Raising a lower bound a few operators at a time: 6 electrons in 5 orbitals of the molecule OC1=NCN1 with its C2–N5 bond stretched to 2.20 Å

The molecule C₂H₄N₂O (SMILES OC1=NCN1, with its heavy atoms numbered from the left), with its C2–N5 bond stretched from 1.37 to 2.20 Å. Bond lengths in Å: O–C2 1.27. We keep 6 electrons in 5 localized RHF/6-31G orbitals, and freeze the other 32. Filled in the mean field: 1 = σ(O–C2), 2 = sp(N5), 3 = σ(C2–N5). Empty: 4 = σ*(C2–N5), 5 = σ*(O–C2).

Let a_p and b_p remove an up and a down electron from orbital p, and E_pq = a_p†a_q + b_p†b_q. Then H = Σ h_pq E_pq + ½ Σ (pq|rs) (E_pq E_rs − δ_qr E_ps) is defined by these rounded integrals, with h_pq = h_qp and (pq|rs) = (qp|rs) = (rs|pq). Any others are set to zero. That can drop small repulsion integrals, apart from their mean field, which we add to h. With that and the rounding, this H is only a model of the active space. Energies are in millihartree.
h11 = −3050, h22 = −2525, h33 = −2408, h44 = −2166, h55 = −1652, h12 = 6, h13 = −69, h14 = −40, h15 = 33, h23 = −129, h24 = 65, h25 = −3, h34 = 95, h35 = 15, h45 = 69
(11|11) = 861, (11|22) = 182, (11|33) = 303, (11|44) = 415, (11|55) = 747, (22|22) = 762, (22|33) = 452, (22|44) = 386, (22|55) = 188, (33|33) = 506, (33|44) = 463, (33|55) = 315, (44|44) = 496, (44|55) = 428, (55|55) = 711
(13|13) = 9, (14|14) = 23, (15|15) = 178, (23|23) = 38, (24|24) = 29, (34|34) = 157, (35|35) = 11, (45|45) = 31
(11|14) = −33, (11|15) = 81, (11|23) = 8, (11|24) = −12, (11|25) = 2, (11|34) = 126, (11|35) = −32, (11|45) = −37, (22|13) = −5, (22|14) = 18, (22|15) = −16, (22|23) = 8, (22|34) = −163, (22|35) = 11, (22|45) = −4, (33|12) = −2, (33|13) = 10, (33|14) = 28, (33|15) = −43, (33|23) = 28, (33|24) = −23, (33|34) = −41, (33|35) = 10, (33|45) = −5, (44|12) = −2, (44|13) = 15, (44|14) = 24, (44|15) = −53, (44|23) = 16, (44|24) = −17, (44|34) = 34, (44|35) = 2, (44|45) = −6, (55|14) = −27, (55|15) = 37, (55|23) = 8, (55|24) = −12, (55|34) = 129, (55|35) = −18, (55|45) = −15
(12|23) = −2, (12|24) = 2, (13|14) = 12, (13|15) = −16, (13|34) = 17, (13|35) = −5, (13|45) = −8, (14|15) = −26, (14|24) = −2, (14|34) = 6, (14|35) = −5, (14|45) = −10, (15|24) = 3, (15|34) = −29, (15|35) = −14, (15|45) = −27, (23|24) = −32, (23|34) = −5, (34|35) = −8, (34|45) = −2, (35|45) = 16

E₀ is the lowest energy of this finite-basis H for 6 electrons with total spin 0. ⟨H⟩ is linear in the moments γ_pq = ⟨E_pq⟩ and Γ(pq|rs) = ⟨E_pq E_rs⟩ − δ_qr γ_ps, the spin-free one- and two-electron reduced density matrices (RDMs). As H is real, we can take the state to be real, with γ_pq = γ_qp and Γ(pq|rs) = Γ(rs|pq) = Γ(qp|sr). Minimizing ⟨H⟩ over all values of the moments that meet a chosen set of necessary conditions is a semidefinite program, and gives a lower bound (the variational 2-RDM method, or bootstrap).

Our operators are the excitations E_pq, the triplet excitations M_pq = √6 b_p†a_q, the singlet pairs S_pq = b_q a_p + b_p a_q, the triplet pairs T_pq = √6 a_q a_p, the hole pairs S† and T†, and c_p = √2 a_p and c†. The square roots only clear fractions. Averaging a state over all directions of its spin leaves γ and Γ unchanged, so we always do so, for trial states too. Then γ and Γ determine the averages of our operators' products. Normal ordering gives
⟨E_pq†E_rs⟩ = δ_pr γ_qs + Γ(qp|rs)
⟨M_pq†M_rs⟩ = 3δ_pr γ_qs − Γ(qp|rs) − 2Γ(qs|rp)
⟨S_pq†S_rs⟩ = Γ(pr|qs) + Γ(ps|qr)
⟨T_pq†T_rs⟩ = Γ(pr|qs) − Γ(ps|qr)
For holes, add 2δ_pq w_rs + 2δ_rs w_pq − δ_ps w_rq − δ_rq w_ps to each Γ(pq|rs), where w = δ − γ.

The N-representability conditions that we impose are:
- Sum rules, two for the number of electrons and one for the total spin: Σ γ_pp = 6, Σ_r Γ(pq|rr) = 5γ_pq and Σ_r Γ(pr|rq) = −γ_pq.
- Box bounds: 0 ≤ γ_pp ≤ 2, 0 ≤ Γ(pp|qq) ≤ 4, and any other γ is within ±1 and Γ within ±2.
- ⟨A†A⟩ ≥ 0 for each single operator A above.
- The square O†O has ⟨O†O⟩ ≥ 0 for every real combination O of the operators in a chosen basis, so that their moment matrix ⟨A†B⟩ is positive semidefinite. It has a block for each type of operator, and the constant 1 counts as type E. Complete blocks give the P (S, T), Q (S†, T†) and G (E, M) conditions.

This H is small enough to diagonalize, so we do that first. To make a trial state, we take the main kets of the exact lowest state, and optimize and round their amplitudes. This trial state, which we don't normalize, gives an upper bound. In its kets, pq creates the singlet pair a_p†b_q† + a_q†b_p†, and pp creates a_p†b_p†.
ψ = 500|11 22 33⟩ − 121|11 22 44⟩ − 33|22 33 55⟩ + 21|11 22 34⟩ − 14|11 23 44⟩ − 11|11 33 44⟩ − 10|11 24 33⟩ + 8|22 44 55⟩ + 5|22 33 45⟩ − 4|13 22 55⟩ − 4|22 33 44⟩ + 3|11 22 45⟩ − 3|13 22 44⟩ − 3|14 22 33⟩ + 3|15 22 34⟩ − 2|13 22 45⟩
Its energy is U ≈ −10235.275, and its correlation energy, counted from its first ket, is 52. The orbitals hold 1.99, 2.00, 1.88, 0.12 and 0.01 electrons. By the gap we mean U minus the lower bound, and by a gain or loss a rise or fall of the lower bound. We also solve with complete blocks beforehand, and use that bound and E₀ to judge our progress and decide when to stop.

We start with the operators that come nearest to annihilating ψ, those whose ⟨A†A⟩ in ψ is under 0.2 times its average over all states with this number and spin:
Block E: all but the constant, E11, E22, E33, E41, E42, E43, E51, E52 and E53
Block M: all but M31, M32, M34, M41, M42, M43, M51, M52, M53 and M54
Block S: all but S11, S12, S13, S22, S23 and S33
Block S†: all but S33†, S35†, S44†, S45† and S55†
Block T: all but T12, T13 and T23
Block T†: all but T35† and T45†
Block c: c4, c5
Block c†: c1†, c2†, c3†
The bound is then −11357.

At each step we look for single operators or small groups that would rule out the current minimizer, and shortlist them, mainly by cheap estimates that use ψ. We try each candidate by solving again, and keep the one that raises the bound most per operator. Those that we show or work through are picked afterwards: the winner, and a sample that favours large gains and violations. Choices are made before rounding, and ties or very near ties are broken arbitrarily. Gains, losses and computed bounds follow from the rounded gaps, so a very small gain or loss shows as zero. Moments, matrix entries, weights and other diagnostics are each rounded from unrounded values, so they can disagree in the last digits, or show as zero when small. Numbers are computed in floating point unless they are called proved. Proved bounds are rounded outwards, and the windows between them come from the printed numbers, as do percentages. By the minimizer we mean the optimal moments, taken near their analytic centre if they aren't unique.

Step 1. The gap is 1122. We try 38 candidates.
The off-diagonal moments that lower the minimizer's energy most, relative to ψ, are Γ(15|15) = −2 (−0.13 in ψ; coefficient 178 in ⟨H⟩, counting every term with this moment), Γ(34|34) = −2 (−0.45 in ψ; coefficient 157 in ⟨H⟩) and Γ(11|15) = −1 (0.00 in ψ; coefficient 162 in ⟨H⟩).
As a check, we then solve for each operator not yet in block E, with these gains: the constant → 6; E11 → 6; E22 → 6; E33 → 6; E41 → 201; E42 → 77; E43 → 422; E51 → 614; E52 → 6; E53 → 135.
And for each not yet in block M: M31 → 0; M32 → 0; M34 → 0; M41 → 258; M42 → 67; M43 → 88; M51 → 499; M52 → 10; M53 → 177; M54 → 0.
And for each not yet in block S: S11 → 486; S12 → 12; S13 → 124; S22 → 59; S23 → 4; S33 → 314.
And for each not yet in block S†: S33† → 0; S35† → 0; S44† → 135; S45† → 149; S55† → 401.
And for each not yet in block T: T12 → 4; T13 → 4; T23 → 4.
And for each not yet in block T†: T35† → 0; T45† → 6.
And for each not yet in block c: c1 → 2; c2 → 2; c3 → 2.
And for each not yet in block c†: c4† → 0; c5† → 6.
The best of these is also the best of our candidates. We keep E51, which moves an electron from σ(O–C2) to σ*(O–C2).

The dual solution is a certificate: it writes ⟨H⟩ as the bound plus nonnegative terms, such as weighted squares. A term's slack is its value in ψ, so the slacks add up to the gap and show where the bound, or ψ, falls short. In a tight certificate, an operator's square can therefore have a large weight only if the operator nearly annihilates ψ. A certificate's split into squares isn't unique, so squares that we quote in different places can come from different splits. In tables, O combines the new operators, and perhaps some already in the basis, so that its square has a negative average at the minimizer.

Step 2. The gap is 508. We try 37 candidates, and show 9.
Slack in each block or other part of the certificate, leaving out any that rounds to zero: box bounds 451, single operators 4, E 39, M 2, S 7, S† 4, T 1.
Off the diagonal, the energy is lowered most by Γ(34|34) = −2 (−0.45 in ψ; coefficient 157 in ⟨H⟩), Γ(24|24) = −2 (−0.04 in ψ; coefficient 29 in ⟨H⟩), Γ(14|14) = −2 (−0.01 in ψ; coefficient 23 in ⟨H⟩) and Γ(11|34) = −0.02 (0.12 in ψ; coefficient 252 in ⟨H⟩).
The minimizer has Γ(14|34) = −2 (0.01 in ψ; coefficient 12 in ⟨H⟩) and Γ(14|35) = 2 (0.00 in ψ; coefficient −10 in ⟨H⟩). For A = E14, B = E35, C = E43 and D = E53,
⟨A†A⟩ = γ44 + Γ(14|41) = 0.01
⟨A†B⟩ = Γ(14|53) = 0.00, ⟨B†B⟩ = γ55 + Γ(35|53) = 0.02
⟨A†C⟩ = Γ(14|34) = −2, ⟨B†C⟩ = Γ(34|35) = 2, ⟨C†C⟩ = γ33 + Γ(34|43) = 1.97
⟨A†D⟩ = Γ(14|35) = 2, ⟨B†D⟩ = Γ(35|35) = −2, ⟨C†D⟩ = Γ(34|53) = 0.01, ⟨D†D⟩ = γ33 + Γ(35|53) = 1.96
So O = A − B + 0.8C − 0.8D has ⟨O†O⟩ = −10, against 2.4 in ψ.
Adding E43 and E53 would constrain Γ(34|34), Γ(34|35), Γ(14|34), Γ(35|35) and Γ(14|35), whose box-bound terms have slack 243 + 32 + 24 + 22 + 20 = 341. They gain 344, and separately they gain 303 and 72.
Other candidates:
add | O | ⟨O†O⟩ | in ψ | gain
E43 | E14 − E35 + E43 | −6.0 | 1.9 | 303
M34, M43, M53 | M34 − M35 − 0.8 M43 + 0.8 M53 | −31 | 5.3 | 359
M41 | M24 + 0.6 M41 | −5.1 | 2.0 | 75
M43 | M14 − M35 − M43 | −18 | 5.6 | 75
S11 | S44 + 0.6 S11 | −3.4 | 1.6 | 51
S13 | S44 + 0.8 S13 | −5.1 | 1.5 | 45
S33 | S33 − S45 + S55 | −12 | 3.7 | 292
S44† | S11† + S22† + S44† | −12 | 3.6 | 133
We keep E43, which moves an electron from σ(C2–N5) to σ*(C2–N5). To see why E34 and E43 go together, note that E34|11 22 44⟩ = E43|11 22 33⟩. These kets have amplitudes −121 and 500 in ψ, so they cancel in E34 + 0.24 E43. Its square averages to 0.0091 in ψ, against 0.12 for E34 alone. The new certificate has E43 in the square of E34 + 0.43 E43 − 0.23 E15 − 0.1 E35 + …, with weight 181, and its cross terms with E43 supply all of the coefficient 157 of Γ(34|34) in ⟨H⟩.

Step 3. The gap is 205.1. We try 37 candidates, and show 6.
Slack by part: box bounds 152, single operators 2, E 32, M 2, S 13, S† 4.
Terms with most slack, taking at most one from each block: 29(2 + Γ(24|24)) has 57; 23(2 + Γ(14|14)) has 46; 11(2 + Γ(35|35)) has 22.
Off the diagonal, the energy is lowered most by Γ(22|34) = 0.64 (0.12 in ψ; coefficient −326 in ⟨H⟩), Γ(34|34) = −0.83 (−0.45 in ψ; coefficient 157 in ⟨H⟩) and Γ(24|24) = −2 (−0.04 in ψ; coefficient 29 in ⟨H⟩).
The minimizer has Γ(14|14) = −2 (−0.01 in ψ; coefficient 23 in ⟨H⟩) and Γ(24|24) = −2 (−0.04 in ψ; coefficient 29 in ⟨H⟩). For A = S44†, B = S11† and C = S22†,
⟨A†A⟩ = 4 − 4γ44 + 2Γ(44|44) = 3.24
⟨A†B⟩ = 2Γ(14|14) = −4, ⟨B†B⟩ = 4 − 4γ11 + 2Γ(11|11) = 0.01
⟨A†C⟩ = 2Γ(24|24) = −4, ⟨B†C⟩ = 2Γ(12|12) = 0.00, ⟨C†C⟩ = 4 − 4γ22 + 2Γ(22|22) = 0.00
So O = A + 0.9B + 0.9C has ⟨O†O⟩ = −11, against 3.6 in ψ.
Adding S44† would constrain Γ(24|24), Γ(14|14) and Γ(14|24), whose box-bound terms have slack 57 + 46 + 8 = 111. It gains 111.8.
Other candidates:
add | O | ⟨O†O⟩ | in ψ | gain
E41 | E14 − E24 + E41 | −6.2 | 1.8 | 74.3
E42 | E14 − 0.7 E42 | −1.9 | 0.92 | 60.1
E53 | E14 − 0.7 E53 | −1.9 | 0.93 | 41.1
M41 | M24 + 0.7 M41 | −5.8 | 2.8 | 72.8
M42 | M24 − 0.7 M42 | −5.7 | 2.6 | 60.7
We keep S44†, which puts a singlet pair into σ*(C2–N5). The new certificate has S44† in the square of S22† + 0.79 S11† − 0.62 S14† + 0.14 S44† + …, with weight 52, and its cross terms with S44† supply all of the coefficient 29 of Γ(24|24) in ⟨H⟩.

Step 4. The gap is 93.3. We try 34 candidates, and show 7.
Slack by part: box bounds 42, single operators 3, E 28, M 2, S 12, S† 6.
Terms with most slack: 11(2 + Γ(35|35)) has 22; 10(2 − Γ(14|35)) has 20.
The minimizer has Γ(34|34) = −0.81 (−0.45 in ψ; coefficient 157 in ⟨H⟩), Γ(11|34) = 0.56 (0.12 in ψ; coefficient 252 in ⟨H⟩), γ11 = 1.96, γ33 = 1.81, γ44 = 0.21, Γ(11|11) = 1.92 and Γ(34|43) = 0.13. For O = E34 + 0.4 E43 − 0.2 E11,
⟨O†O⟩ = [γ44 + Γ(34|43)] + 0.16[γ33 + Γ(34|43)] + 0.04[γ11 + Γ(11|11)] + 0.8Γ(34|34) − 0.56Γ(11|34) = 0.340 + 0.310 + 0.155 − 0.648 − 0.314 = −0.157, against 0.15 in ψ.
Adding E11 gains 7.4.
Other candidates:
add | O | ⟨O†O⟩ | in ψ | gain
E53 | E14 − 0.6 E53 | −1.7 | 0.68 | 41.0
M43 | M15 + 0.6 M43 | −3.1 | 2.0 | 19.1
M53 | M35 − 0.7 M53 | −5.8 | 2.8 | 37.0
S33 | S55 + 0.7 S33 | −4.0 | 1.9 | 42.7
S33†, S55† | S33† + 0.6 S55† | −3.4 | 1.7 | 64.8
S45† | S13† − 0.7 S45† | −2.0 | 0.88 | 20.5
We keep S33, which takes a singlet pair from σ(C2–N5). Note that S44|11 22 44⟩ = S33|11 22 33⟩. These kets have amplitudes −121 and 500 in ψ, so they cancel in S44 + 0.24 S33. Its square averages to 0.0085 in ψ, against 0.23 for S44 alone. The new certificate has S33 in the square of S44 + 0.3 S34 + 0.25 S33 − 0.16 S15 + …, with weight 89, and its cross terms with S33 supply 87 of the coefficient 157 of Γ(34|34) in ⟨H⟩.

Step 5. The gap is 50.6. We try 31 candidates.
As a check, we then solve for each operator not yet in block E, with these gains: the constant → 4.5; E11 → 3.9; E22 → 4.4; E33 → 5.1; E41 → 22.3; E42 → 1.0; E52 → 0.1; E53 → 19.2.
And for each not yet in block M: M31 → 1.5; M32 → 1.0; M34 → 2.4; M41 → 21.3; M42 → 0.3; M43 → 19.2; M51 → 5.7; M52 → 0.0; M53 → 15.2; M54 → 0.4.
And for each not yet in block S: S11 → 8.2; S12 → 0.9; S13 → 21.5; S22 → 0.6; S23 → 0.6.
And for each not yet in block S†: S33† → 13.0; S35† → 0.2; S45† → 20.4; S55† → 14.2.
And for each not yet in block T: T12 → 0.0; T13 → 13.8; T23 → 0.0.
And for each not yet in block T†: T35† → 1.4; T45† → 14.3.
The best of these is also the best of our candidates. We keep E41, which moves an electron from σ(O–C2) to σ*(C2–N5).

If a square averages to −v at the minimizer, forcing it up to zero should raise the bound by about kv²/2, where k is its stiffness. A new operator often gains more than that, since it allows other squares too. One extra solve gives the stiffness of every square: 1/k = gᵀ(∇²Φ)⁻¹g, where g is the gradient of that average with respect to the independent moments, and Φ = −μ Σ log det is the interior-point solver's barrier, summed over the blocks and scalar inequalities, at the central path's point with μ = gap/200. These estimates can be a poor guide, so we leave them out at steps where box bounds account for much of the gap, and out of a step's table, or its set of worked examples, if that has an estimate far above the gap.

Step 6. The gap is 28.26. We try 35 candidates, and show 10.
Slack by part: E 18.2, M 1.7, S 1.5, S† 6.5, T† 0.4.
The minimizer has Γ(11|11) = 1.92 (1.99 in ψ) and Γ(14|35) = 0.21 (0.00 in ψ; coefficient −10 in ⟨H⟩). For A = S11†, B = S13† and C = S45†,
⟨A†A⟩ = 4 − 4γ11 + 2Γ(11|11) = 0.005
⟨A†B⟩ = −2γ13 + 2Γ(11|13) = −0.002, ⟨B†B⟩ = 2 − γ11 − γ33 + Γ(11|33) + Γ(13|31) = 0.048
⟨A†C⟩ = 2Γ(14|15) = 0.122, ⟨B†C⟩ = Γ(14|35) + Γ(15|34) = 0.28, ⟨C†C⟩ = 2 − γ44 − γ55 + Γ(44|55) + Γ(45|54) = 1.82
So O = A + 0.8B − 0.2C has ⟨O†O⟩ = −0.033, against 0.068 in ψ.
Adding S45† would give the enlarged matrix the lowest eigenvalue −0.028, whose eigenvector's square has stiffness 250, which suggests a gain of 0.10. It gains 1.06.
Other candidates:
add | lowest eigenvector of the enlarged matrix | eigenvalue −v | eigenvector's square in ψ | k | kv²/2 | gain
E33 | 0.9 E34 + 0.2 E43 + 0.2 E55 − 0.1 E33 + … | −0.040 | 0.024 | 3500 | 2.8 | 3.58
M32 | 0.6 M23 − 0.4 M13 − 0.4 M22 − 0.4 M32 + … | −0.025 | 0.045 | 250 | 0.08 | 0.25
M34, M43, M51 | 0.7 M15 − 0.6 M34 + 0.2 M43 − 0.2 M51 + … | −0.36 | 0.11 | 31 | 2.0 | 13.97
M51 | 0.9 M15 − 0.4 M35 − 0.2 M51 − 0.1 M14 + … | −0.13 | 0.069 | 370 | 3.1 | 4.50
M54 | 0.7 M13 + 0.5 M35 − 0.3 M45 − 0.2 M54 + … | −0.013 | 0.024 | 1100 | 0.09 | 0.34
S11 | S55 − 0.2 S45 + 0.2 S11 + 0.1 S44 + … | −0.11 | 0.047 | 760 | 4.6 | 5.96
S22 | S44 + 0.3 S33 − 0.1 S45 + 0.06 S22 + … | −0.012 | 0.017 | 110 | 0.01 | 0.67
S33† | 0.8 S33† + 0.4 S22† + 0.3 S11† + 0.2 S44† + … | −0.23 | 0.003 | 100 | 2.6 | 11.84
S55† | 0.9 S11† − 0.2 S13† + 0.2 S55† + 0.1 S15† + … | −0.12 | 0.046 | 1100 | 7.9 | 13.00
We keep S55†, which puts a singlet pair into σ*(O–C2). Note that S11†|22 33 55⟩ = S55†|11 22 33⟩. These kets have amplitudes −33 and 500 in ψ, so they cancel in S11† + 0.066 S55†. Its square averages to 0.0011 in ψ, against 0.018 for S11† alone. The new certificate has S55† in the square of S11† − 0.26 S13† − 0.24 S14† + 0.1 S55† + …, with weight 235, and its cross terms with S55† supply 96 of the coefficient 178 of Γ(15|15) in ⟨H⟩.

Step 7. The gap is 15.26. We try 33 candidates, and show 10.
Terms with most slack: the square of E15 − 0.26 E14 + 0.17 E55 − 0.17 E34 + … with weight 324 has 3.2; the square of S11† − 0.98 S14† − 0.72 S13† + 0.41 S34† + … with weight 74 has 2.1; the square of S44 + 0.31 S34 + 0.24 S33 − 0.14 S45 + … with weight 94 has 0.9.
The minimizer has Γ(14|35) = 0.19 (0.00 in ψ; coefficient −10 in ⟨H⟩) and Γ(14|41) = −0.132 (−0.118 in ψ; coefficient 23 in ⟨H⟩). For A = E14, B = E15, C = E34 and D = E53,
⟨A†A⟩ = γ44 + Γ(14|41) = 0.0153
⟨A†B⟩ = γ45 + Γ(14|51) = −0.004, ⟨B†B⟩ = γ55 + Γ(15|51) = 0.025
⟨A†C⟩ = Γ(14|43) = −0.013, ⟨B†C⟩ = Γ(15|43) = −0.026, ⟨C†C⟩ = γ44 + Γ(34|43) = 0.14
⟨A†D⟩ = Γ(14|35) = 0.191, ⟨B†D⟩ = Γ(15|35) = 0.06, ⟨C†D⟩ = Γ(34|35) = 0.03, ⟨D†D⟩ = γ33 + Γ(35|53) = 1.88
So O = A + 0.4B + 0.2C − 0.1D has ⟨O†O⟩ = −0.013, against 0.021 in ψ.
Adding E53 would give eigenvalue −0.018 and stiffness 3400, so we expect 0.55. It gains 1.12.
Other candidates:
add | eigenvector | −v | in ψ | k | kv²/2 | gain
E33 | 0.9 E34 − 0.3 E15 + 0.2 E43 − 0.1 E33 + … | −0.034 | 0.020 | 3200 | 1.8 | 3.45
M31 | 0.6 M13 − 0.4 M21 − 0.3 M11 − 0.3 M31 + … | −0.032 | 0.039 | 340 | 0.17 | 0.51
M34, M43 | 0.8 M34 − 0.5 M15 − 0.3 M43 − 0.08 M25 + … | −0.16 | 0.033 | 5.5 | 0.07 | 4.96
M34, M43, M51 | 0.7 M34 − 0.6 M15 − 0.2 M43 + 0.1 M51 + … | −0.24 | 0.056 | 13 | 0.37 | 6.33
M43, M51 | 0.8 M15 − 0.4 M44 + 0.3 M33 + 0.2 M24 + … | −0.057 | 0.067 | 290 | 0.47 | 1.67
M51 | 0.6 M35 − 0.6 M15 + 0.3 M55 + 0.1 M51 + … | −0.023 | 0.019 | 1500 | 0.40 | 0.61
S11 | 0.8 S55 + 0.4 S15 − 0.3 S45 + 0.1 S11 + … | −0.033 | 0.011 | 3000 | 1.6 | 2.14
S12 | 0.8 S44 − 0.5 S45 − 0.3 S15 − 0.05 S12 + … | −0.0052 | 0.014 | 2500 | 0.03 | 0.09
S33† | 0.8 S33† + 0.5 S22† + 0.3 S11† + 0.2 S44† + … | −0.21 | 0.006 | 120 | 2.6 | 8.67
We keep S33†, which puts a singlet pair into σ(C2–N5). Note that S33†|11 22 44⟩ = S44†|11 22 33⟩. These kets have amplitudes −121 and 500 in ψ, so they cancel in S33† + 0.24 S44†. Its square averages to 0.0003 in ψ, against 0.22 for S33† alone. The new certificate has S33† in the square of S33† − 0.3 S34† + 0.23 S44† − 0.2 S25† + …, with weight 156, and its cross terms with S33† supply 140 of the coefficient 157 of Γ(34|34) in ⟨H⟩.

Step 8. The gap is 6.59. We try 34 candidates, and show 9.
Slack by part: E 3.2, M 1.4, S 0.7, S† 1.0, T 0.1, T† 0.2.
Terms with most slack: the square of E15 − 0.16 E14 + 0.15 E35 + 0.13 E24 + … with weight 427 has 1.8; the square of M33 + 0.83 M45 + 0.72 M22 + 0.63 M55 + … with weight 48 has 1.1.
(a) The minimizer has Γ(14|35) = 0.12 (0.00 in ψ; coefficient −10 in ⟨H⟩) and γ13 = 0.013 (0.004 in ψ; coefficient −138 in ⟨H⟩). For A = S13†, B = S11† and C = S45†,
⟨A†A⟩ = 2 − γ11 − γ33 + Γ(11|33) + Γ(13|31) = 0.006
⟨A†B⟩ = −2γ13 + 2Γ(11|13) = −0.007, ⟨B†B⟩ = 4 − 4γ11 + 2Γ(11|11) = 0.03
⟨A†C⟩ = Γ(14|35) + Γ(15|34) = 0.20, ⟨B†C⟩ = 2Γ(14|15) = 0.10, ⟨C†C⟩ = 2 − γ44 − γ55 + Γ(44|55) + Γ(45|54) = 1.88
So O = A + 0.4B − 0.1C has ⟨O†O⟩ = −0.024, against 0.013 in ψ.
Adding S45† would give eigenvalue −0.033 and stiffness 100, so we expect 0.05. It gains 1.75.
(b) The minimizer has Γ(14|35) = 0.12 (0.00 in ψ; coefficient −10 in ⟨H⟩). For A = M15, B = M34, C = M43 and D = M51,
⟨A†A⟩ = 3γ55 − 2Γ(11|55) − Γ(15|51) = 0.04
⟨A†B⟩ = −2Γ(13|45) − Γ(15|43) = −0.014, ⟨B†B⟩ = 3γ44 − 2Γ(33|44) − Γ(34|43) = 0.34
⟨A†C⟩ = −2Γ(14|35) − Γ(15|34) = −0.32, ⟨B†C⟩ = −3Γ(34|34) = 1.36, ⟨C†C⟩ = 3γ33 − 2Γ(33|44) − Γ(34|43) = 5.62
⟨A†D⟩ = −3Γ(15|15) = 0.48, ⟨B†D⟩ = −2Γ(14|35) − Γ(15|34) = −0.32, ⟨C†D⟩ = −2Γ(13|45) − Γ(15|43) = −0.01, ⟨D†D⟩ = 3γ11 − 2Γ(11|55) − Γ(15|51) = 5.94
So O = A − 0.9B + 0.3C − 0.1D has ⟨O†O⟩ = −0.17, against 0.044 in ψ.
Adding M34, M43 and M51 would give eigenvalue −0.10 and stiffness 1.3, so we expect 0.01. They gain 1.19, and separately they gain 0.06, 0.14 and 0.41.
Gains from other candidates: E11 → 0.27; E11 and E33 → 1.70; E11, E33 and E53 → 2.18; E53 → 0.23; M32 → 0.03; S11 → 1.62; T35† → 0.60.
We keep S45†, which puts a singlet pair into σ*(C2–N5) and σ*(O–C2).

Step 9. The gap is 4.84. We try 34 candidates, and show 12.
Terms with most slack: the square of M45 + 0.84 M33 − 0.7 M35 + 0.69 M22 + … with weight 36 has 1.0; the square of E15 − 0.16 E14 + 0.14 E55 − 0.12 E21 + … with weight 491 has 1.0; the square of S13† − 0.68 S11† + 0.43 S14† − 0.24 S25† + … with weight 104 has 0.8.
(a) The minimizer has Γ(15|15) = −0.156 (−0.131 in ψ; coefficient 178 in ⟨H⟩), Γ(55|55) = 0.0072 (0.0089 in ψ) and Γ(11|11) = 1.98. For O = S55 + 0.1 S11,
⟨O†O⟩ = 2Γ(55|55) + 0.02Γ(11|11) + 0.4Γ(15|15) = 0.0144 + 0.0396 − 0.0624 = −0.0084, against 0.0053 in ψ.
Adding S11 would give eigenvalue −0.019 and stiffness 7800, so we expect 1.4. It gains 1.11.
(b) The minimizer has γ55 = 0.015 (0.009 in ψ) and γ13 = 0.011 (0.004 in ψ; coefficient −138 in ⟨H⟩). For A = T15†, B = T25† and C = T35†,
⟨A†A⟩ = 6 − 3γ11 − 3γ55 + Γ(11|55) − Γ(15|51) = 0.0006
⟨A†B⟩ = −3γ12 + Γ(12|55) − Γ(15|52) = −0.0014, ⟨B†B⟩ = 6 − 3γ22 − 3γ55 + Γ(22|55) − Γ(25|52) = 0.017
⟨A†C⟩ = −3γ13 + Γ(13|55) − Γ(15|53) = −0.027, ⟨B†C⟩ = −3γ23 + Γ(23|55) − Γ(25|53) = −0.058, ⟨C†C⟩ = 6 − 3γ33 − 3γ55 + Γ(33|55) − Γ(35|53) = 0.34
So O = A + 0.5B + 0.2C has ⟨O†O⟩ = −0.0054, against 0.0062 in ψ.
Adding T35† would give eigenvalue −0.0059 and stiffness 9600, so we expect 0.17. It gains 0.37.
(c) The minimizer has Γ(15|15) = −0.156 (−0.131 in ψ; coefficient 178 in ⟨H⟩) and Γ(14|45) = 0.007 (0.000 in ψ; coefficient −20 in ⟨H⟩). For A = M15, B = M44 and C = M51,
⟨A†A⟩ = 3γ55 − 2Γ(11|55) − Γ(15|51) = 0.0394
⟨A†B⟩ = −2Γ(14|45) − Γ(15|44) = −0.0141, ⟨B†B⟩ = 3γ44 − 3Γ(44|44) = 0.033
⟨A†C⟩ = −3Γ(15|15) = 0.467, ⟨B†C⟩ = −2Γ(14|45) − Γ(15|44) = −0.014, ⟨C†C⟩ = 3γ11 − 2Γ(11|55) − Γ(15|51) = 5.95
So O = A + 0.4B − 0.08C has ⟨O†O⟩ = −0.0023, against 0.0042 in ψ.
Adding M51 would give eigenvalue −0.010 and stiffness 4600, so we expect 0.23. It gains 0.30.
Gains from other candidates: E11 and E33 → 1.53; E22 → 0.16; E42 → 0.26; M31 → 0.10; M32 → 0.03; M34 → 0.04; S13 → 0.08; T12 and T13 → 0.05; T13 → 0.03.
We keep S11, which takes a singlet pair from σ(O–C2). Note that S55|22 33 55⟩ = S11|11 22 33⟩. These kets have amplitudes −33 and 500 in ψ, so they cancel in S55 + 0.066 S11. Its square averages to 0.00058 in ψ, against 0.018 for S55 alone. The new certificate has S11 in the square of S55 + 0.49 S15 − 0.3 S45 + 0.08 S11 + …, with weight 102, and its cross terms with S11 supply 33 of the coefficient 178 of Γ(15|15) in ⟨H⟩.

Step 10. The gap is 3.73. We try 33 candidates, and show 10.
(a) The minimizer has γ55 = 0.013 (0.009 in ψ) and γ13 = 0.011 (0.004 in ψ; coefficient −138 in ⟨H⟩). For A = S15† and B = S35†,
⟨A†A⟩ = 2 − γ11 − γ55 + Γ(11|55) + Γ(15|51) = 0.0007
⟨A†B⟩ = −γ13 + Γ(13|55) + Γ(15|53) = −0.0130, ⟨B†B⟩ = 2 − γ33 − γ55 + Γ(33|55) + Γ(35|53) = 0.11
So O = A + 0.1B has ⟨O†O⟩ = −0.00080, against 0.0014 in ψ.
Adding S35† would give eigenvalue −0.0034 and stiffness 11000, so we expect 0.06. It gains 0.15.
(b) The minimizer has Γ(15|35) = 0.044 (0.015 in ψ; coefficient −28 in ⟨H⟩), Γ(15|15) = −0.144 (−0.131 in ψ; coefficient 178 in ⟨H⟩), Γ(11|11) = 1.99, Γ(11|13) = 0.01, Γ(11|33) = 3.75, Γ(13|31) = −1.87 and Γ(55|55) = 0.0107. For O = S55 + 0.07 S11 − 0.05 S13,
⟨O†O⟩ = 2Γ(55|55) + 0.0098Γ(11|11) + 0.0025[Γ(11|33) + Γ(13|31)] + 0.28Γ(15|15) − 0.2Γ(15|35) − 0.014Γ(11|13) = 0.0214 + 0.0195 + 0.0047 − 0.0403 − 0.0088 − 0.0001 = −0.0036, against 0.0024 in ψ.
Adding S13 would give eigenvalue −0.0068 and stiffness 9100, so we expect 0.21. It gains 0.35.
(c) The minimizer has γ55 = 0.013 (0.009 in ψ) and γ13 = 0.011 (0.004 in ψ; coefficient −138 in ⟨H⟩). For A = T15†, B = T25† and C = T35†,
⟨A†A⟩ = 6 − 3γ11 − 3γ55 + Γ(11|55) − Γ(15|51) = 0.0003
⟨A†B⟩ = −3γ12 + Γ(12|55) − Γ(15|52) = −0.0008, ⟨B†B⟩ = 6 − 3γ22 − 3γ55 + Γ(22|55) − Γ(25|52) = 0.013
⟨A†C⟩ = −3γ13 + Γ(13|55) − Γ(15|53) = −0.032, ⟨B†C⟩ = −3γ23 + Γ(23|55) − Γ(25|53) = −0.053, ⟨C†C⟩ = 6 − 3γ33 − 3γ55 + Γ(33|55) − Γ(35|53) = 0.34
So O = A + 0.5B + 0.2C has ⟨O†O⟩ = −0.0071, against 0.0062 in ψ.
Adding T35† would give eigenvalue −0.0066 and stiffness 11000, so we expect 0.24. It gains 0.41.
Gains from other candidates: the constant and E42 → 0.52; E22 → 0.18; E33 and E42 → 0.57; E52 → 0.02; M34, M43 and M51 → 0.39; M51 → 0.16; S23 → 0.19.
We keep T35†, which puts a triplet pair into σ(C2–N5) and σ*(O–C2).

Step 11. The gap is 3.32. We try 32 candidates, and show 10.
Terms with most slack: the square of S13† + 0.55 S14† − 0.45 S11† − 0.23 S25† + … with weight 95 has 0.8; the square of E15 − 0.2 E14 − 0.12 E21 + 0.08 E51 + … with weight 517 has 0.5.
(a) The minimizer has Γ(15|35) = 0.043 (0.015 in ψ; coefficient −28 in ⟨H⟩), Γ(15|15) = −0.144 (−0.131 in ψ; coefficient 178 in ⟨H⟩), Γ(11|11) = 1.99, Γ(11|13) = 0.00, Γ(11|33) = 3.75, Γ(13|31) = −1.87 and Γ(55|55) = 0.0108. For O = S55 + 0.07 S11 − 0.05 S13,
⟨O†O⟩ = 2Γ(55|55) + 0.0098Γ(11|11) + 0.0025[Γ(11|33) + Γ(13|31)] + 0.28Γ(15|15) − 0.2Γ(15|35) − 0.014Γ(11|13) = 0.0216 + 0.0195 + 0.0047 − 0.0403 − 0.0086 + 0.0000 = −0.0031, against 0.0024 in ψ.
Adding S13 would give eigenvalue −0.0054 and stiffness 11000, so we expect 0.16. It gains 0.29.
(b) The minimizer has Γ(14|35) = 0.05 (0.00 in ψ; coefficient −10 in ⟨H⟩). For A = M15, B = M34, C = M43 and D = M51,
⟨A†A⟩ = 3γ55 − 2Γ(11|55) − Γ(15|51) = 0.036
⟨A†B⟩ = −2Γ(13|45) − Γ(15|43) = −0.027, ⟨B†B⟩ = 3γ44 − 2Γ(33|44) − Γ(34|43) = 0.338
⟨A†C⟩ = −2Γ(14|35) − Γ(15|34) = −0.147, ⟨B†C⟩ = −3Γ(34|34) = 1.362, ⟨C†C⟩ = 3γ33 − 2Γ(33|44) − Γ(34|43) = 5.62
⟨A†D⟩ = −3Γ(15|15) = 0.43, ⟨B†D⟩ = −2Γ(14|35) − Γ(15|34) = −0.15, ⟨C†D⟩ = −2Γ(13|45) − Γ(15|43) = −0.03, ⟨D†D⟩ = 3γ11 − 2Γ(11|55) − Γ(15|51) = 5.96
So O = A − 0.9B + 0.24C − 0.1D has ⟨O†O⟩ = −0.029, against 0.012 in ψ.
Adding M34, M43 and M51 would give eigenvalue −0.020 and stiffness 300, so we expect 0.06. They gain 0.39, and separately they gain 0.06, 0.07 and 0.12.
Gains from other candidates: the constant and E42 → 0.36; E22 → 0.07; E33 and E42 → 0.40; E53 → 0.20; M41 → 0.06; M43 → 0.07; S23 → 0.16; T45† → 0.14.
We keep S13, which takes a singlet pair from σ(O–C2) and σ(C2–N5).

Step 12. The gap is 3.03. We try 30 candidates, and show 8.
add | eigenvector | −v | in ψ | k | kv²/2 | gain
1, E42 | 0.6 E15 − 0.6 E34 + 0.4 E24 − 0.2 E43 + … | −0.0077 | 0.0033 | 7400 | 0.22 | 0.46
E22 | 0.6 E34 − 0.6 E15 − 0.4 E24 − 0.05 E22 + … | −0.0036 | 0.0035 | 13000 | 0.08 | 0.14
E22, E42 | 0.6 E15 − 0.6 E34 + 0.4 E24 − 0.2 E43 + … | −0.0078 | 0.0034 | 7200 | 0.22 | 0.47
E33, E42 | 0.6 E15 − 0.6 E34 + 0.4 E24 − 0.2 E43 + … | −0.0078 | 0.0034 | 7200 | 0.22 | 0.49
E42 | 0.8 E15 + 0.3 E24 − 0.3 E14 + 0.04 E42 + … | −0.0030 | 0.0040 | 17000 | 0.08 | 0.22
S22 | 0.7 S15 + 0.5 S34 − 0.4 S44 − 0.012 S22 + … | −0.00041 | 0.0036 | 8400 | <0.01 | 0.01
S23 | 0.7 S44 − 0.7 S34 − 0.2 S45 − 0.06 S23 + … | −0.0056 | 0.0022 | 4700 | 0.07 | 0.11
T45† | 0.8 T15† + 0.3 T25† − 0.3 T24† − 0.03 T45† + … | −0.0032 | 0.0027 | 15000 | 0.08 | 0.17
We keep E33 and E42. The sum E33 + E44 counts the electrons in σ(C2–N5) and σ*(C2–N5) together, and that number fluctuates much less than its parts: its variance is 0.0048 in ψ, against 0.21 for E33 alone. The new certificate has E33 in the square of E34 + 0.41 E23 + 0.24 E43 − 0.05 E33 + …, with weight 175, and its cross terms with E33 supply −19 of the coefficient −82 of Γ(33|34) in ⟨H⟩.

Step 13. The gap is 2.542. We try 28 candidates, and show 7.
Slack by part: E 0.66, M 0.20, S 0.52, S† 0.96, T† 0.20.
add | eigenvector | −v | in ψ | k | kv²/2 | gain
E11 | 0.5 E34 − 0.4 E33 + 0.4 E55 + 0.4 E11 + … | −0.0026 | 0.00055 | 35000 | 0.12 | 0.254
M34, M43, M51 | 0.7 M15 − 0.7 M34 + 0.2 M43 − 0.07 M51 + … | −0.034 | 0.0060 | 240 | 0.14 | 0.499
M51 | 0.8 M15 + 0.3 M23 + 0.3 M24 − 0.06 M51 + … | −0.0061 | 0.0025 | 3000 | 0.056 | 0.138
M53 | 0.5 M55 − 0.5 M22 + 0.4 M11 − 0.009 M53 + … | −0.00031 | 0.0026 | 39000 | 0.002 | 0.008
T12, T13 | T15 + 0.2 T34 − 0.05 T35 − 0.03 T24 + … | −0.0012 | 0.0015 | 29000 | 0.021 | 0.053
T13 | T15 + 0.2 T34 − 0.05 T35 − 0.013 T13 + … | −0.00075 | 0.0011 | 35000 | 0.010 | 0.029
T45† | 0.6 T15† + 0.5 T25† + 0.4 T34† − 0.03 T45† + … | −0.0033 | 0.0019 | 21000 | 0.11 | 0.228
We keep E11, which counts the electrons in σ(O–C2). The sum E11 + E55 counts the electrons in σ(O–C2) and σ*(O–C2) together, and that number fluctuates much less than its parts: its variance is 0.00075 in ψ, against 0.019 for E11 alone. The new certificate has E11 in the square of E34 − 0.8 E33 + 0.77 E55 + 0.76 E11 + …, with weight 53.

Step 14. The gap is 2.288. We try 27 candidates, and show 8.
Terms with most slack: the square of S14† + 0.58 S15† + 0.31 S24† + 0.25 S34† + … with weight 39 has 0.42; the square of S45 + 0.7 S55 + 0.28 S15 + 0.19 S35 + … with weight 42 has 0.39; the square of E15 + 0.19 E13 + 0.18 E45 + 0.17 E34 + … with weight 251 has 0.33.
(a) The minimizer has γ55 = 0.0111 (0.0094 in ψ) and γ44 = 0.1202 (0.1186 in ψ). For A = T15†, B = T34† and C = T45†,
⟨A†A⟩ = 6 − 3γ11 − 3γ55 + Γ(11|55) − Γ(15|51) = 0.0005
⟨A†B⟩ = Γ(13|54) − Γ(14|53) = −0.0003, ⟨B†B⟩ = 6 − 3γ33 − 3γ44 + Γ(33|44) − Γ(34|43) = 0.0002
⟨A†C⟩ = −3γ14 + Γ(14|55) − Γ(15|54) = 0.086, ⟨B†C⟩ = 3γ35 + Γ(34|45) − Γ(35|44) = 0.074, ⟨C†C⟩ = 6 − 3γ44 − 3γ55 + Γ(44|55) − Γ(45|54) = 5.63
So O = A + B − 0.03C has ⟨O†O⟩ = −0.0044, against 0.0042 in ψ.
Adding T45† would give eigenvalue −0.0027 and stiffness 26000, so we expect 0.095. It gains 0.215.
(b) The minimizer has Γ(14|35) = 0.08 (0.00 in ψ; coefficient −10 in ⟨H⟩). For A = M15, B = M24, C = M51 and D = M43,
⟨A†A⟩ = 3γ55 − 2Γ(11|55) − Γ(15|51) = 0.0320
⟨A†B⟩ = −2Γ(12|45) − Γ(15|42) = 0.0020, ⟨B†B⟩ = 3γ44 − 2Γ(22|44) − Γ(24|42) = 0.009
⟨A†C⟩ = −3Γ(15|15) = 0.418, ⟨B†C⟩ = −2Γ(14|25) − Γ(15|24) = 0.018, ⟨C†C⟩ = 3γ11 − 2Γ(11|55) − Γ(15|51) = 5.96
⟨A†D⟩ = −2Γ(14|35) − Γ(15|34) = −0.206, ⟨B†D⟩ = −3Γ(24|34) = −0.16, ⟨C†D⟩ = −2Γ(13|45) − Γ(15|43) = −0.01, ⟨D†D⟩ = 3γ33 − 2Γ(33|44) − Γ(34|43) = 5.63
So O = A + 0.5B − 0.07C + 0.05D has ⟨O†O⟩ = −0.0088, against 0.0077 in ψ.
Adding M43 and M51 would give eigenvalue −0.0087 and stiffness 3000, so we expect 0.11. They gain 0.463, and separately they gain 0.053 and 0.115.
Gains from other candidates: E53 → 0.135; M34, M42 and M43 → 0.372; M34 and M43 → 0.330; M34, M43 and M51 → 0.678; M53 → 0.048; T13 → 0.063.
We keep M43 and M51.

Step 15. The gap is 1.825. We try 19 candidates, and show 9.
Slack by part: E 0.63, M 0.49, S 0.30, S† 0.23, T† 0.18.
add | eigenvector | −v | in ψ | k | kv²/2 | gain
E53 | 0.6 E34 + 0.6 E15 − 0.2 E35 − 0.03 E53 + … | −0.0012 | 0.0012 | 190000 | 0.14 | 0.233
M32 | 0.7 M33 − 0.5 M55 − 0.3 M25 − 0.1 M32 + … | −0.0010 | 0.0016 | 3900 | 0.002 | 0.010
M34 | 0.7 M15 − 0.7 M34 + 0.2 M43 − 0.08 M24 + … | −0.034 | 0.0035 | 350 | 0.20 | 0.215
M41 | 0.6 M15 − 0.5 M11 + 0.5 M44 + 0.03 M41 + … | −0.0021 | 0.0024 | 17000 | 0.037 | 0.089
M42 | 0.5 M44 − 0.5 M11 − 0.4 M24 + 0.03 M42 + … | −0.0015 | 0.0011 | 8600 | 0.010 | 0.016
S22 | 0.5 S55 − 0.5 S45 − 0.5 S15 + 0.008 S22 + … | −0.00019 | 0.0015 | 54000 | 0.001 | 0.005
S22, S23 | 0.7 S44 + 0.4 S55 − 0.4 S45 − 0.3 S15 + … | −0.0018 | 0.0010 | 9200 | 0.015 | 0.026
T13 | T15 − 0.2 T35 + 0.2 T34 − 0.013 T13 + … | −0.00080 | 0.0012 | 66000 | 0.021 | 0.045
T45† | 0.7 T34† + 0.7 T15† + 0.3 T25† − 0.02 T45† + … | −0.0018 | 0.0015 | 38000 | 0.062 | 0.151
We keep E53, which moves an electron from σ(C2–N5) to σ*(O–C2).

Steps 16 and 17, showing only what we keep:
step | gap | add | O | ⟨O†O⟩ | in ψ | gain
16 | 1.592 | M34 | M15 − M34 + 0.3 M43 − 0.1 M51 | −0.058 | 0.027 | 0.191
17 | 1.401 | 1 | E55 + 0.99 E11 − 0.3 E14 − 0.02 E41 − 1.99 | −0.00033 | 0.0011 | 0.252

With 19 operators added, the bound is −10236.424 and the gap is 1.149. We stop here, because little is left to gain in this way.

To judge what completing one block would gain, we can add up kv²/2 over the negative eigenvectors that it would have at the last minimizer:
block | lowest eigenvalue | Σ kv²/2 | gain
E | −0.000043 | 0.001 | 0.008
M | −0.0022 | 0.057 | 0.240
S | −0.0027 | 0.027 | 0.047
S† | −0.00038 | 0.001 | 0.013
T | 0.0003 | 0 | 0.000
T† | −0.00040 | 0.010 | 0.010
Completing every block, which gives all of P, Q and G, would leave a gap of 0.867. Adding the T1 and T2 conditions as well, ⟨O†O + OO†⟩ ≥ 0 for every cubic O, would leave 0.247.

To see which of the first 16 choices still matter, we take each out of the final basis in turn:
operators | gain when added | loss if removed now
E51 | 614 | 4.52
E43 | 303 | 11.47
S44† | 111.8 | 3.65
S33 | 42.7 | 0.480
E41 | 22.3 | 0.314
S55† | 13.00 | 0.505
S33† | 8.67 | 1.075
S45† | 1.75 | 0.214
S11 | 1.11 | 0.277
T35† | 0.41 | 0.005
S13 | 0.29 | 0.043
E33, E42 | 0.49 | 0.535
E11 | 0.254 | 0.494
M43, M51 | 0.463 | 0.781
E53 | 0.233 | 0.240
M34 | 0.191 | 0.259

Call an orbital full if it holds over 1.5 electrons in ψ, empty if under 0.5, and otherwise half-full. This is what the bound loses when a whole class of operators is taken out of the basis, leaving aside the constant and any linear operators:
block | takes electrons from | puts them into | operators | loss
E | full | full | 8 | 1.98
E | empty | full | 6 | 28.28
E | full | empty | 5 | 26.65
E | empty | empty | 4 | 1.168
M | full | full | 7 | 0.291
M | empty | full | 6 | 0.901
M | full | empty | 2 | 0.781
M | empty | empty | 3 | 0.246
S | full, full | – | 3 | 0.934
S | empty, full | – | 6 | 0.404
S | empty, empty | – | 3 | 1.092
S† | – | full, full | 6 | 5.13
S† | – | empty, full | 5 | 1.147
S† | – | empty, empty | 3 | 3.88
T | empty, full | – | 6 | 0.000
T | empty, empty | – | 1 | 0.000
T† | – | full, full | 3 | 0.020
T† | – | empty, full | 6 | 0.078

A cheaper search takes the candidate with the highest score per operator at each step, without trying the others. Let −v be the lowest eigenvalue that the candidate's block would have at the minimizer, and s the average in ψ of that eigenvector's square. To offset the factors √6, we divide the violations in blocks M, T and T† by 3 before comparing them. From the same start, each score picks up to 13 operators, and stops sooner if it finds no candidate that fits. These are its picks, and the gap after each:
By the violation v: S44† → 987; S33 → 664; S45† → 518; S55† → 129.0; E41 → 43.9; S33† → 23.34; E43 → 9.78; E51 → 4.84; S11 → 3.73; S23 → 3.54; S13 → 3.23; E22 and E42 → 2.722.
By the relative violation v/(v + s): S13 → 998; E43 → 623; S45† → 518; S44† → 408; S33† → 381; E51 → 37.3; M51 → 31.1; S33 → 8.31; S55† → 4.66; S11 → 3.57; T35† → 3.17; S23 → 3.01; M34 → 2.874.
By their product v²/(v + s): S13 → 998; S33 → 688; S44† → 568; S45† → 463; E51 → 49.7; S33† → 34.7; E43 → 14.79; S11 → 7.25; S55† → 3.62; S23 → 3.45; E22 and E42 → 2.938; S35† → 2.767.
The search above left 2.542 after 13 operators.

The sum-of-squares certificate for the conditions that we chose, rounded to rational numbers and verified in exact arithmetic, proves E₀ ≥ −10236.425. These are some of its main squares:
weight | operator | slack
653 | E15 − 0.14 E14 + 0.11 E11 − 0.15 + … | 0.23
376 | E11 + 0.99 E55 + 0.36 E34 − 1.97 + … | 0.22
156 | M44 + 0.91 M22 + 0.86 M33 + 0.25 M55 + … | 0.12
148 | S11† + 0.17 S25† − 0.13 S12† + 0.1 S15† + … | 0.07
136 | E34 + 0.24 E43 + 0.21 E13 − 0.17 E35 + … | 0.11
43 | S33† − 0.27 S34† + 0.23 S44† − 0.17 S24† + … | 0.02

With the trial state, we have proved −10236.425 ≤ E₀ ≤ −10235.274, a window of 1.151, or 2.2% of ψ's correlation energy. Our earlier diagonalization gave E₀ ≈ −10235.522, so the lower bound is off by 0.903 and the upper by 0.248.